Error bounds on the dipole moment μ_z of 2-thiouracil

2-Thiouracil, C₄H₄N₂OS, is the planar ring NH–C(S)–NH–C(O)–CH–CH, numbered 1 to 6 in that order, with S7 on C2 and O8 on C4. The ring atoms lie on a circle in the yz plane, with z pointing from its centre to N1 and numbers increasing from +z towards +y, and outside bonds are radial. It has N1–C2 = 1.37, C2–N3 = 1.37, N3–C4 = 1.40, C4–C5 = 1.47, C5–C6 = 1.36, C6–N1 = 1.37, C2–S7 = 1.67, C4–O8 = 1.22, N–H = 1.01 and C–H = 1.09 Å. Ĥ is the Coulomb Hamiltonian of 10 π electrons (56 more are frozen) in 8 orbitals: π₁² π₂² π₃² π₄² π₅² of Hartree–Fock (RHF) in cc-pVDZ, and the 3 virtual π combinations closest to the STO-3G space. Its rounded integrals define a finite-basis problem, not the continuum one. Energies are in mEh, with totals counted from E(RHF) = −735.139 Eh. The Fock levels are π₁ −659, π₂ −567 (33% on N1), π₃ −495 (32% on N3), π₄ −388, π₅ −329 (63% on S7), π₆ 166 (31% on C6), π₇ 187 (33% on C2) and π₈ 368 (31% on C4). Percentages are uncertified weights of orbitals on atoms and, below, of vectors in excitations i → a of the RHF determinant (only the largest are listed).

ψ is the lowest of 1176 ¹A′ states (in Cs), and A is the dipole moment μ_z, Σqz over all charges q, about the centre of nuclear charge (in D). Operators are projected on these states. Atomic orbitals are the valence STO-3G functions, projected on the active orbitals and Löwdin-orthogonalized. Enclose ⟨A⟩ in ψ from the means E, a and standard deviations σ, Δ of Ĥ, A in trial states φ: the normalized Møller–Plesset wavefunctions through a given order. A sharp floor under the second level may be used. Bounds are rounded outwards. Widths are taken from the printed bounds; other table entries, intermediate steps and diagnostics use unrounded values.

As an exception, ratios quoted in the text come from the printed numbers. Bounds on sin θ and the margin after ± are rounded up, and the worst-case cos θ down.

The one-electron matrix of A has the rounded eigenvalues −6.92, −6.17, −2.98, −2.83, 3.52, 3.67, 7.28, 12.95, and the frozen electrons add −5.73. Filling the unrounded ones from either end with 5 pairs gives A₋ = −36.5 ≤ A ≤ A₊ = 43.5. Shell by shell, RHF gives −5.733 (frozen electrons) + 2×0.089 (π₁) + 2×2.987 (π₂) + 2×2.977 (π₃) + 2×2.681 (π₄) − 2×4.517 (π₅) ≈ 2.70. The determinant's Δ² = 2×3.48² (π₄ → π₇) + 2×2.49² (π₅ → π₆) + 2×1.99² (π₄ → π₆) + 2×1.47² (π₃ → π₇) + 2×1.10² (π₃ → π₆) + 2×0.968² (π₂ → π₆) + … ≈ 7.57², and its σ² = 235² is 6.6% π₃ π₄ → π₆ π₈, 5.2% π₁ π₂ → π₇ π₈ and 4.5% π₂² → π₇². The second ¹A′ level (55% π₅ → π₆), rounded down, is β = 211. A verified Cholesky factorization of Ĥ − β plus a rank-one term proves that only ψ lies below it (this step needs the whole matrix, and is not timed below).

Write ψ = φ cos θ + χ sin θ, with χ ⊥ φ. Any admixture of levels above β adds to the spread of φ's energy, so (Temple, Eckart) tan θ ≤ σ/(β − E), which for order 1 is 92.01/(211 + 50.8): at worst, sin θ = 0.3316 and cos θ = 0.9434. If B ⪰ 0 has mean b in φ, Cauchy–Schwarz gives ⟨B⟩ ≥ ⟨ψ|B|φ⟩²/b ≥ (b cos θ − Δ sin θ)²/b for a positive bracket (Weinhold). Here a = 2.64 and Δ = 7.041. For B = A + 36.5 the bracket is 39.14×0.9434 − 7.041×0.3316 = 34.59, so ⟨A⟩ ≥ −36.5 + 34.59²/39.14 ≈ −6.0. For B = 43.5 − A the bracket is 40.86×0.9434 − 7.041×0.3316 = 36.21, so ⟨A⟩ ≤ 43.5 − 36.21²/40.86 ≈ 11.5. Without Δ, the bound a ± (A₊ − A₋) sin θ = 2.64 ± 26.6 is 3.0 times as wide.

The same steps for each trial state, with the milliseconds taken to find it, give:
φ | dimension | ms | E | σ | a | Δ | sin θ ≤ | lower | upper
RHF | 1 | <0.1 | 0.0 | 235 | 2.70 | 7.57 | 0.745 | −25.8 | 32.1
order 1 | 136 | 2 | −50.8 | 92.0 | 2.64 | 7.04 | 0.332 | −6.0 | 11.5
order 2 | 901 | 3 | −59.1 | 44.3 | 2.39 | 6.93 | 0.162 | −0.9 | 5.7
order 3 | 1176 | 4 | −61.0 | 22.6 | 2.21 | 6.89 | 0.0830 | 0.8 | 3.7
order 4 | 1176 | 6 | −61.5 | 11.7 | 2.11 | 6.87 | 0.0429 | 1.4 | 2.8
order 6 | 1176 | 8 | −61.6 | 2.99 | 2.04 | 6.85 | 0.0110 | 1.88 | 2.20
order 8 | 1176 | 12 | −61.6 | 0.708 | 2.029 | 6.84 | 0.00260 | 1.993 | 2.066

The RHF value, 2.7012, is first excluded by order 6, and order 8 proves that correlation in this space lowers ⟨A⟩ by 0.635 to 0.709 D. ⟨A⟩ is positive, as order 3 is the first to prove. The width at order 8 is 11% of 0.673, the distance from RHF's 2.701 to the uncertified true 2.028.

Diagonalization (uncertified) gives E₀ = −61.62 and ⟨A⟩ = 2.0276, and locates the slack. For some of the trial states, the table compares the bound on sin θ that an exact E₀ would allow with the true value, and then shows what the error χ is made of and how much it changes ⟨A⟩:
φ | E − E₀ | Eckart's √((E − E₀)/(β − E₀)) | true sin θ | χ | unsigned cosine of χ and (A − a)φ | linear term, sin 2θ ⟨χ, Aφ⟩ | ⟨A⟩ − a
order 1 | 11 | 0.20 | 0.13 | 60% doubles | 0.34 | −0.61 | −0.62
order 2 | 2.5 | 0.096 | 0.063 | 45% doubles | 0.42 | −0.37 | −0.36
order 3 | 0.60 | 0.048 | 0.031 | 38% doubles | 0.43 | −0.18 | −0.18
order 4 | 0.15 | 0.024 | 0.015 | 35% doubles | 0.42 | −0.085 | −0.085
order 6 | 0.0086 | 0.0057 | 0.0034 | 35% doubles | 0.32 | −0.015 | −0.015

At order 2, the bound on sin θ is 2.6 times the truth: it allows for an error only 273 above E₀, while the root-mean-square excitation is 699.

With order 8's sin θ ≤ 0.00260, other observables are bounded too:
observable | range | RHF | a | Δ | lower | upper
C2–S7 spin correlation, the scalar product of the π spins on the two atoms | [−0.75, 0.25] | −0.1673 | −0.2070 | 0.336 | −0.2088 | −0.2052
C2–N3 π bond order, ½(u†v + v†u) summed over spin, for their atomic p_x orbitals u and v | [−1, 1] | 0.4983 | 0.4861 | 0.464 | 0.4836 | 0.4885